H₄³⁺ as a centred triangle, lowest π state: a two-sided bound from Temple's inequality, with the next level bounded by Sturmians

An electron moves around these fixed nuclei, with positions (x, y, z) in bohr:
  1: charge 1 at (0, 0, 0)
  2: charge 1 at (2.8, 0, 0)
  3: charge 1 at (−1.4, 2.42, 0)
  4: charge 1 at (−1.4, −2.42, 0)
E is the lowest level that is odd in z. In atomic units, without the constant repulsion between the nuclei, H = −∇²/2 + V, where V is the sum over the nuclei of −(charge)/(distance from the nucleus). The lowest such state is χ = z times a positive function, as it has no nodes beyond those that its symmetry forces. Since ∇²χ = 0, ∇²(χf) = χΔf, where Δf = ∇²f + 2∇χ·∇f/χ.
A variational calculation with many Gaussians gives E ≈ −0.9183 (computed). It guides the search, but the proof does not rely on it. The task is to bound E from both sides, without a basis set. Proved bounds are rounded outwards at each step, and the window comes from the printed bounds.

Let E₁ be the next level among states that are odd in z and even in y, as the lowest one is. On these states (H − E)(H − E₁) ≥ 0, as no level lies between. For a trial state with mean ⟨H⟩ < E₁ and variance σ² = ⟨H²⟩ − ⟨H⟩², that gives
  ⟨H⟩ − σ²/(E₁ − ⟨H⟩) ≤ E ≤ ⟨H⟩ (Temple's inequality).
E₁ may be replaced by a proved lower bound that is still above ⟨H⟩, but not by a variational estimate, which is too high. So first bound E₁ from below.

Let T = (k² − ∇²)/2. By the Birman–Schwinger principle, H has as many levels below −k²/2 as −kT⁻¹V has eigenvalues above k. For one nucleus of charge Z, that operator's eigenvalues are Z/n, and its eigenfunctions are the Sturmians of shell n, which are hydrogen-like orbitals that all have the exponent k. Keep the shells n ≤ N on each nucleus, and raise its other eigenvalues to Z/(N + 1). In the inner product ⟨f|T|g⟩, that gives
  −kT⁻¹V ≤ C + F,
where the number C is the sum of Z/(N + 1) over the nuclei, and F is the sum of Z(1/n − 1/(N + 1)) times the projection on each shell that is kept. F has finite rank, so its eigenvalues are those of a small matrix of the Sturmians' overlaps. These are polynomials times exponentials, such as (1 + kR) exp(−kR) for two 1s Sturmians a distance R apart. If C plus F's second largest eigenvalue on these states is at most k, then E₁ ≥ −k²/2. Each step tries one more shell on each group of nuclei, up to N = 3, and keeps the best if it gains enough. Here are the smallest such k, rounded up, as shells are added, where N is listed for the groups of nuclei {1} and {2, 3, 4}:
  N | size of the matrix | C | k | F's two largest eigenvalues | −k²/2, rounded down
  2, 2 | 3 | 1.333 | 1.5 | 0.218, 0.164 | −1.13
  3, 2 | 5 | 1.250 | 1.44 | 0.291, 0.189 | −1.04
  2, 3 | 8 | 1.083 | 1.33 | 0.344, 0.244 | −0.89 (kept)
  3, 3 | 10 | 1.000 | 1.28 | 0.429, 0.275 | −0.82 (kept)
At k = 1.28, the condition was verified in interval arithmetic, which proves E₁ ≥ −0.82.

Terms that are alike share a coefficient, and are written as sums:
  Σ is over all the nuclei
  Σ_A is over nucleus 1
  Σ_B is over nuclei 2, 3 and 4
  Σ_K is over the pairs (1, 2), (1, 3) and (1, 4), 2.8 apart
Inside a sum, a is the electron's distance from the first nucleus and b from the second. So |∇a| = 1 and Δa = 4/a, and c = ∇a·∇b is the cosine of the angle between the directions to the two nuclei. Also r² = x² + y² + z².

Now take ψ = χP, with P a combination of Slater-like functions, so that Hψ = χ(VP − ΔP/2). The variance is the mean square of Hψ/ψ − ⟨H⟩, the deviation of the local energy. The tables of regions show where that is large, but do not steer the search. Each round scans a fixed list of functions, with exponents and constants sized from the variational calculation, skipping any that are nearly combinations of those in use. Of the candidates that do not raise ⟨H⟩ too far, it keeps the one that gives the least σ². The others shown are sampled afterwards, favouring a low σ² or ⟨H⟩ but leaving out near-ties with the one kept. These rounds are only computed, and the last state is then treated rigorously.

Using the computed E, draw an exponent at random near 0.9√(−2E), and round it. Start with equal orbitals on all the nuclei, P = Σ(exp(−1.2a)).
Then ⟨H⟩ ≈ −0.8246 and σ² ≈ 0.13. Temple's correction is about 0.13/0.0046 ≈ 28.

Round 1. The variance comes from these regions:
  region | probability | share of σ² | mean deviation there
  within 1 of nucleus 1 | 2% | 8% | 0.5
  within 1 of nucleus 2, 3 or 4 | 5% | 57% | 1.0
  in between | 92% | 35% | −0.07
  over 5 from every nucleus | 1% | under 0.5% | −0.10
Some of the candidates have these Laplacians:
  f = Σ_K((a − b)² exp(−0.6a − 0.6b)), Δf = Σ_K((8(a − b)/a − 2.4(a − b)²/a − 8(a − b)/b − 2.4(a − b)²/b + 4(1 − c) + 0.72(1 + c)(a − b)²) exp(−0.6a − 0.6b)).
  f = Σ_A(a² exp(−1.2a)), Δf = Σ_A((10 − 9.6a + 1.44a²) exp(−1.2a)).
  f = Σ_K(exp(−a − b)), Δf = Σ_K((−4/a − 4/b + 2 + 2c) exp(−a − b)).
  f = Σ_B(exp(−1.2a)), Δf = Σ_B((1.44 − 4.8/a) exp(−1.2a)).
  f = exp(−1.2√(20 + r²)), Δf = (1.44r²/(20 + r²) + 1.2r²/((20 + r²)√(20 + r²)) − 6/√(20 + r²)) exp(−1.2√(20 + r²)).
  f = Σ_K(exp(−0.6a − 0.6b)), Δf = Σ_K((−2.4/a − 2.4/b + 0.72(1 + c)) exp(−0.6a − 0.6b)).
With the coefficients that minimize σ² for each of the 60 candidates, the results include:
  function | its coefficient | ⟨H⟩ | σ²
  Σ_K((a − b)² exp(−0.6a − 0.6b)) | −0.19 | −0.8335 | 0.0910
  Σ_A(a² exp(−1.2a)) | 0.84 | −0.8677 | 0.0251
  Σ_K(exp(−a − b)) | no gain (meaning under about 1%)
  Σ_B(exp(−1.2a)) | −0.62 | −0.8716 | 0.101
  exp(−1.2√(20 + r²)) | 190 | −0.8929 | 0.0132
  Σ_K(exp(−0.6a − 0.6b)) | −24 | −0.9151 | 0.00415
Keep Σ_K(exp(−0.6a − 0.6b)). Rounded, P = Σ(exp(−1.2a)) − 20 Σ_K(exp(−0.6a − 0.6b)).
Then ⟨H⟩ ≈ −0.915 and σ² ≈ 0.0042. Temple's correction is about 0.0042/0.095 ≈ 0.044.

Round 2. The variance comes from these regions:
  region | probability | share of σ² | mean deviation there
  within 1 of nucleus 1 | 3% | 12% | 0.12
  within 1 of nucleus 2, 3 or 4 | 1% | 9% | 0.06
  in between | 95% | 79% | within ±0.005
  over 5 from every nucleus | 1% | under 0.5% | −0.003
Some of the candidates have these Laplacians:
  f = exp(−1.2√(5 + r²)), Δf = (1.44r²/(5 + r²) + 1.2r²/((5 + r²)√(5 + r²)) − 6/√(5 + r²)) exp(−1.2√(5 + r²)).
  f = Σ_A(exp(−1.2a)/(2 + a)), Δf = Σ_A((−4.8/(a(2 + a)) + 1.44/(2 + a) − 4/(a(2 + a)²) + 2.4/(2 + a)² + 2/(2 + a)³) exp(−1.2a)).
  f = Σ_K(exp(−0.6a − 0.6b)/(a + b)), Δf = Σ_K((−2.4/(a(a + b)) − 2.4/(b(a + b)) + 0.72(1 + c)/(a + b) − 4/(a(a + b)²) − 4/(b(a + b)²) + 2.4(1 + c)/(a + b)² + 4(1 + c)/(a + b)³) exp(−0.6a − 0.6b)).
  f = Σ_A(a³ exp(−1.2a)), Δf = Σ_A((18a − 12a² + 1.44a³) exp(−1.2a)).
  f = Σ_K(ab exp(−0.6a − 0.6b)), Δf = Σ_K((4a/b + 4b/a − 1.2a(3 + c) − 1.2b(3 + c) + 2c + 0.72ab(1 + c)) exp(−0.6a − 0.6b)).
With the coefficients that minimize σ² for each of the 59 candidates, the results include:
  function | its coefficient | ⟨H⟩ | σ²
  exp(−1.2√(5 + r²)) | 71 | −0.91778 | 5.29×10⁻⁴
  Σ_A(exp(−1.2a)/(2 + a)) | 3.4 | −0.91535 | 0.00380
  Σ_K(exp(−0.6a − 0.6b)/(a + b)) | 140 | −0.91744 | 8.33×10⁻⁴
  exp(−1.2√(20 + r²)) | −2000 | −0.91691 | 0.00118
  Σ_A(a³ exp(−1.2a)) | −0.16 | −0.91589 | 0.00324
  Σ_K(ab exp(−0.6a − 0.6b)) | −1.3 | −0.91596 | 0.00209
Keep exp(−1.2√(5 + r²)). Rounded, P = Σ(exp(−1.2a)) + 20 Σ_K(exp(−0.6a − 0.6b)) + 70 exp(−1.2√(5 + r²)).
Then ⟨H⟩ ≈ −0.9178 and σ² ≈ 5.4×10⁻⁴. Temple's correction is about 5.4×10⁻⁴/0.098 ≈ 0.0055.

Round 3. The variance comes from these regions:
  region | probability | share of σ² | mean deviation there
  within 1 of nucleus 1 | 2% | 7% | 0.010
  within 1 of nucleus 2, 3 or 4 | 1% | 8% | 0.05
  in between | 96% | 84% | −0.001
  over 5 from every nucleus | 1% | 1% | 0.017
Some of the candidates have these Laplacians:
  f = Σ_K((a + b) exp(−0.6a − 0.6b)), Δf = Σ_K((4/a − 2.4(a + b)/a + 4/b − 2.4(a + b)/b − 2.4(1 + c) + 0.72(1 + c)(a + b)) exp(−0.6a − 0.6b)).
  f = z² exp(−2√(5 + r²)), Δf = (6 + 4r²z²/(5 + r²) + 2r²z²/((5 + r²)√(5 + r²)) − 18z²/√(5 + r²)) exp(−2√(5 + r²)).
  f = Σ_A(a exp(−1.2a)), Δf = Σ_A((4/a − 7.2 + 1.44a) exp(−1.2a)).
  f = Σ_K(b² exp(−1.2a)), Δf = Σ_K((10 − 4.8b²/a + 1.44b² − 4.8bc) exp(−1.2a)).
With the coefficients that minimize σ² for each of the 58 candidates, the results include:
  function | its coefficient | ⟨H⟩ | σ²
  Σ_K((a + b) exp(−0.6a − 0.6b)) | 1.3 | −0.91806 | 2.27×10⁻⁴
  z² exp(−2√(5 + r²)) | 11 | −0.91777 | 5.10×10⁻⁴
  Σ_K(exp(−a − b)) | −23 | −0.91815 | 2.06×10⁻⁴
  Σ_A(a exp(−1.2a)) | no gain
  Σ_K(b² exp(−1.2a)) | 0.037 | −0.91775 | 4.95×10⁻⁴
Keep Σ_K(exp(−a − b)). Rounded, P = Σ(exp(−1.2a)) + 40 Σ_K(exp(−0.6a − 0.6b)) + 65 exp(−1.2√(5 + r²)) − 23 Σ_K(exp(−a − b)).
Then ⟨H⟩ ≈ −0.9181 and σ² ≈ 2.1×10⁻⁴. Temple's correction is about 2.1×10⁻⁴/0.098 ≈ 0.0021.

Round 4. The variance comes from these regions:
  region | probability | share of σ² | mean deviation there
  within 1 of nucleus 1 | 2% | 28% | −0.023
  within 1 of nucleus 2, 3 or 4 | 1% | 2% | 0.013
  in between | 96% | 69% | within ±0.0005
  over 5 from every nucleus | 1% | 1% | 0.014
Some of the candidates have these Laplacians:
  f = Σ_A(a² exp(−2a)), Δf = Σ_A((10 − 16a + 4a²) exp(−2a)).
  f = Σ_B(a² exp(−2a)), Δf = Σ_B((10 − 16a + 4a²) exp(−2a)).
With the coefficients that minimize σ² for each of the 56 candidates, the results include:
  function | its coefficient | ⟨H⟩ | σ²
  Σ_A(a² exp(−2a)) | −4.9 | −0.918232 | 6.30×10⁻⁵
  Σ_K(b² exp(−1.2a)) | 0.094 | −0.918185 | 1.20×10⁻⁴
  Σ_A(a² exp(−1.2a)) | 0.32 | −0.918170 | 1.82×10⁻⁴
  Σ_B(a² exp(−2a)) | −1.6 | −0.918193 | 1.77×10⁻⁴
Keep Σ_A(a² exp(−2a)). Rounded, P = Σ(exp(−1.2a)) + 39 Σ_K(exp(−0.6a − 0.6b)) + 90 exp(−1.2√(5 + r²)) − 22 Σ_K(exp(−a − b)) − 5 Σ_A(a² exp(−2a)).
Then ⟨H⟩ ≈ −0.91823 and σ² ≈ 6.4×10⁻⁵. Temple's correction is about 6.4×10⁻⁵/0.098 ≈ 6.5×10⁻⁴.

Round 5. The variance comes from these regions:
  region | probability | share of σ² | mean deviation there
  within 1 of nucleus 1 | 2% | 13% | 0.012
  within 1 of nucleus 2, 3 or 4 | 1% | 8% | −0.011
  in between | 96% | 71% | within ±0.0005
  over 5 from every nucleus | 1% | 8% | 0.022
Some of the candidates have these Laplacians:
  f = z² exp(−1.2√(5 + r²))/(5 + r²), Δf = (6/(5 + r²) − 10.8z²/((5 + r²)√(5 + r²)) − 18z²/(5 + r²)² + 1.44r²z²/(5 + r²)² + 6r²z²/((5 + r²)²√(5 + r²)) + 8r²z²/(5 + r²)³) exp(−1.2√(5 + r²)).
  f = Σ_B(exp(−1.2a)/(2 + a)), Δf = Σ_B((−4.8/(a(2 + a)) + 1.44/(2 + a) − 4/(a(2 + a)²) + 2.4/(2 + a)² + 2/(2 + a)³) exp(−1.2a)).
  f = Σ_K(exp(−1.2b)/(2 + a)), Δf = Σ_K((−4.8/(b(2 + a)) + 1.44/(2 + a) − 4/(a(2 + a)²) + 2.4c/(2 + a)² + 2/(2 + a)³) exp(−1.2b)).
  f = Σ_K(a² exp(−1.2b)), Δf = Σ_K((10 − 4.8a²/b + 1.44a² − 4.8ac) exp(−1.2b)).
With the coefficients that minimize σ² for each of the 55 candidates, the results include:
  function | its coefficient | ⟨H⟩ | σ²
  z² exp(−1.2√(5 + r²))/(5 + r²) | no gain
  Σ_B(exp(−1.2a)/(2 + a)) | 30 | −0.918243 | 4.98×10⁻⁵
  Σ_K(exp(−1.2b)/(2 + a)) | 8.6 | −0.918235 | 5.42×10⁻⁵
  Σ_K(a² exp(−1.2b)) | −0.030 | −0.918256 | 4.76×10⁻⁵
Keep Σ_K(a² exp(−1.2b)). Rounded, P = Σ(exp(−1.2a)) + 26 Σ_K(exp(−0.6a − 0.6b)) + 60 exp(−1.2√(5 + r²)) − 16 Σ_K(exp(−a − b)) − 3.2 Σ_A(a² exp(−2a)) − 0.03 Σ_K(a² exp(−1.2b)).
Then ⟨H⟩ ≈ −0.91825 and σ² ≈ 4.9×10⁻⁵. Temple's correction is about 4.9×10⁻⁵/0.098 ≈ 5.0×10⁻⁴.

Round 6. The variance comes from these regions:
  region | probability | share of σ² | mean deviation there
  within 1 of nucleus 1 | 2% | 14% | 0.011
  within 1 of nucleus 2, 3 or 4 | 1% | 5% | −0.005
  in between | 96% | 76% | within ±0.0005
  over 5 from every nucleus | 1% | 5% | 0.015
Some of the candidates have these Laplacians:
  f = exp(−2√(5 + r²)), Δf = (4r²/(5 + r²) + 2r²/((5 + r²)√(5 + r²)) − 10/√(5 + r²)) exp(−2√(5 + r²)).
  f = Σ_K(exp(−2a − 2b)), Δf = Σ_K((−8/a − 8/b + 8 + 8c) exp(−2a − 2b)).
  f = Σ_K(exp(−0.24a − 0.96b)), Δf = Σ_K((−0.96/a − 3.84/b + 0.0576(17 + 8c)) exp(−0.24a − 0.96b)).
  f = Σ_A(exp(−1.2a)), Δf = Σ_A((1.44 − 4.8/a) exp(−1.2a)).
With the coefficients that minimize σ² for each of the 54 candidates, the results include:
  function | its coefficient | ⟨H⟩ | σ²
  exp(−2√(5 + r²)) | −27 | −0.918256 | 4.02×10⁻⁵
  Σ_K(exp(−2a − 2b)) | 35 | −0.918263 | 3.64×10⁻⁵
  Σ_K(exp(−0.24a − 0.96b)) | 0.59 | −0.918255 | 4.50×10⁻⁵
  Σ_A(exp(−1.2a)/(2 + a)) | −0.48 | −0.918256 | 4.62×10⁻⁵
  Σ_A(exp(−1.2a)) | −0.37 | −0.918256 | 4.44×10⁻⁵
Keep Σ_K(exp(−2a − 2b)). Rounded, P = Σ(exp(−1.2a)) + 26 Σ_K(exp(−0.6a − 0.6b)) + 54 exp(−1.2√(5 + r²)) − 19.5 Σ_K(exp(−a − b)) − 2.7 Σ_A(a² exp(−2a)) − 0.033 Σ_K(a² exp(−1.2b)) + 35 Σ_K(exp(−2a − 2b)).
Then ⟨H⟩ ≈ −0.91826 and σ² ≈ 3.7×10⁻⁵. Temple's correction is about 3.7×10⁻⁵/0.098 ≈ 3.8×10⁻⁴.

Round 7. The variance comes from these regions:
  region | probability | share of σ² | mean deviation there
  within 1 of nucleus 1 | 2% | 8% | 0.005
  within 1 of nucleus 2, 3 or 4 | 1% | 1% | −0.002
  in between | 96% | 85% | within ±0.0005
  over 5 from every nucleus | 1% | 6% | 0.014
Some of the candidates have these Laplacians:
  f = Σ_A(a exp(−2a)), Δf = Σ_A((4/a − 12 + 4a) exp(−2a)).
With the coefficients that minimize σ² for each of the 53 candidates, the results include:
  function | its coefficient | ⟨H⟩ | σ²
  Σ_A(a exp(−2a)) | −0.38 | −0.918262 | 3.51×10⁻⁵
  Σ_B(a² exp(−2a)) | −0.43 | −0.918267 | 3.10×10⁻⁵
  z² exp(−1.2√(5 + r²))/(5 + r²) | −4.6 | −0.918275 | 2.88×10⁻⁵
  Σ_A(a exp(−1.2a)) | no gain
Keep z² exp(−1.2√(5 + r²))/(5 + r²). Rounded, P = Σ(exp(−1.2a)) + 20 Σ_K(exp(−0.6a − 0.6b)) + 50 exp(−1.2√(5 + r²)) − 17 Σ_K(exp(−a − b)) − 2.4 Σ_A(a² exp(−2a)) − 0.034 Σ_K(a² exp(−1.2b)) + 40 Σ_K(exp(−2a − 2b)) − 5z² exp(−1.2√(5 + r²))/(5 + r²).
Then ⟨H⟩ ≈ −0.91827 and σ² ≈ 2.9×10⁻⁵. Temple's correction is about 2.9×10⁻⁵/0.098 ≈ 3.0×10⁻⁴.
One more round still finds a gain, but only seven rounds were planned, so stop here.

For the last state kept, integration with interval arithmetic on boxes, with separate bounds at the nuclei and far away, gives −0.918300 ≤ ⟨H⟩ ≤ −0.918249 and σ² ≤ 2.95×10⁻⁵. Temple's correction is at most 2.95×10⁻⁵/0.0982 ≤ 3.01×10⁻⁴, which proves −0.918601 ≤ E ≤ −0.918249, a window of 3.5×10⁻⁴.